Barta's bound for the XXZ model on a polyhedron of 16 triangles and 6 quadrilaterals

For 16 spins 1/2, H = Σ (−SᵢˣSⱼˣ − SᵢʸSⱼʸ + SᵢᶻSⱼᶻ) over 36 bonds: the path 1–2–…–16, 1–4, 1–8, 1–12, 2–7, 2–8, 3–5, 3–6, 4–13, 5–13, 5–16, 6–15, 6–16, 7–9, 7–10, 8–12, 9–11, 9–12, 10–15, 11–14, 13–16, 14–16. Bound the lowest energy E with total Sᶻ = 0, and the step from E to the lowest energy with Sᶻ = 1.

Bounds are rounded outwards (lower ones down, upper ones up) unless marked “about”. Errors and the step's range come from the printed bounds.

Every exchange element is −1/2, though the graph has odd loops, so E ≥ min Hψ/ψ for any ψ > 0 on the 12,870 configurations with 8 spins down. If a counts antiparallel bonds, ψ = 1 has Hψ/ψ = 9 − a. As a is at most 28 and averages 36×2×8×8/(16×15) = 96/5, −19 ≤ E ≤ −10.200.

Take ψ = tᵃ with t = 1.21. Exchanging an antiparallel bond's spins adds −½t^(the change in a) to the diagonal energy. The worst configuration at each a:
a | configurations | down spins of the worst | Hψ/ψ
28 | 8 | {2,4,5,6,9,10,12,14} | −5 − ½(2 + 6t⁻² + 8t⁻³ + 6t⁻⁴ + 4t⁻⁵ + 2t⁻⁶) ≥ −12.797
26 | 44 | {1,2,5,6,9,10,13,14} | −4 − ½(1 + 6t⁻¹ + 10t⁻² + 6t⁻³ + 3t⁻⁴) ≥ −12.788
25 | 112 | {2,4,5,6,8,10,11,14} | −3.5 − ½(t³ + t + 3 + 4t⁻¹ + 6t⁻² + 5t⁻³ + 4t⁻⁴ + t⁻⁵) ≥ −12.730
24 | 352 | {1,3,6,7,10,12,13,14} | −3 − ½(8 + 8t⁻¹ + 8t⁻²) ≥ −13.038
23 | 704 | {1,3,5,6,8,10,11,14} | −2.5 − ½(t² + 3t + 5 + 6t⁻¹ + 7t⁻² + t⁻³) ≥ −12.700
22 | 1266 | {3,4,6,8,9,12,14,15} | −2 − ½(2t² + 4t + 6 + 8t⁻¹ + 2t⁻²) ≥ −12.873
21 | 1776 | {1,2,4,6,7,10,13,14} | −1.5 − ½(t⁴ + t³ + 2t² + 4t + 6 + t⁻¹ + 4t⁻² + 2t⁻³) ≥ −12.686
20 | 1920 | {2,4,5,7,9,10,13,14} | −1 − ½(2t⁴ + 6t² + 6 + 4t⁻¹ + 2t⁻²) ≥ −12.872
19 | 1872 | {2,3,4,7,9,10,13,14} | −0.5 − ½(t⁴ + t³ + 7t² + 4t + 4 + t⁻¹ + t⁻²) ≥ −12.757
18 | 1644 | {2,3,4,7,10,11,13,14} | −½(4t³ + 8t² + 4t + 2) ≥ −12.820
17 | 1200 | {3,5…9,12,13} | 0.5 − ½(t⁵ + 7t³ + 2t² + 3t + 3 + t⁻¹) ≥ −12.190
16 | 830 | {1,2,3,4,10,11,14,15} | 1 − ½(16t³) ≥ −13.173
15 | 512 | {2,3,4,5,7,9,10,11} | 1.5 − ½(t⁶ + 3t⁴ + 3t³ + 6t² + t + 1) ≥ −11.440
14 | 308 | {3…7,9,10,11} | 2 − ½(10t⁴ + 4t³) ≥ −12.262
13 | 176 | {2,3,5…10} | 2.5 − ½(6t⁴ + 3t³ + 3t² + t) ≥ −9.390
12 | 64 | {1,4,8,9,11,12,13,14} | 3 − ½(8t⁴ + 4t³) ≥ −9.118
11 | 48 | {1,2,3,4,7,8,9,10} | 3.5 − ½(t⁶ + t⁵ + 2t⁴ + 5t³ + 2t²) ≥ −7.403
10 | 32 | {1…8} | 4 − ½(4t⁵ + 6t⁴) ≥ −7.619
6 | 2 | {1,2,7…12} | 6 − ½(2t⁸ + 4t⁶) ≥ −4.872
So E ≥ −13.173. Raising t worsens the row a = 16, and lowering it a = 24. Numerically, those values of a hold 0.43% and 14% of the true state's weight.

For comparison, H is half the sum of the stars of 4 and 5 bonds around every site, with the minima −(4 + 2)/4 and −(5 + 2)/4, so E ≥ ½(−8×1.5 − 8×1.75) = −13.

The eigenvector certifies −11.90331 ≤ E ≤ −11.90330. Barta's and Rayleigh's bounds, each optimized, with parameters counted after symmetry and errors relative to that upper end:
  tᵃ (1 parameter): −13.061 (9.7%) and −11.791 (0.94%)
  a factor per bond (7 parameters, 0.1 s): −12.803 (7.6%) and −11.808 (0.80%)
  + pairs at distance 2 (15 parameters, 0.4 s): −12.621 (6.0%) and −11.877 (0.22%)
  + all pairs (20 parameters, 0.2 s): −12.409 (4.2%) and −11.886 (0.15%)
Rayleigh's best t is about 1.275, and at its unrounded value Barta's bound is about −15.6.

With 7 spins down, such functions give [−11.941, −11.526]. So by them alone the step lies between −11.941 + 11.886 = −0.055 and −11.526 + 12.409 = 0.883, which doesn't even show its sign. That sector's eigenvector certifies [−11.53690, −11.53689], and the two eigenvectors narrow the difference to [0.3664, 0.36642].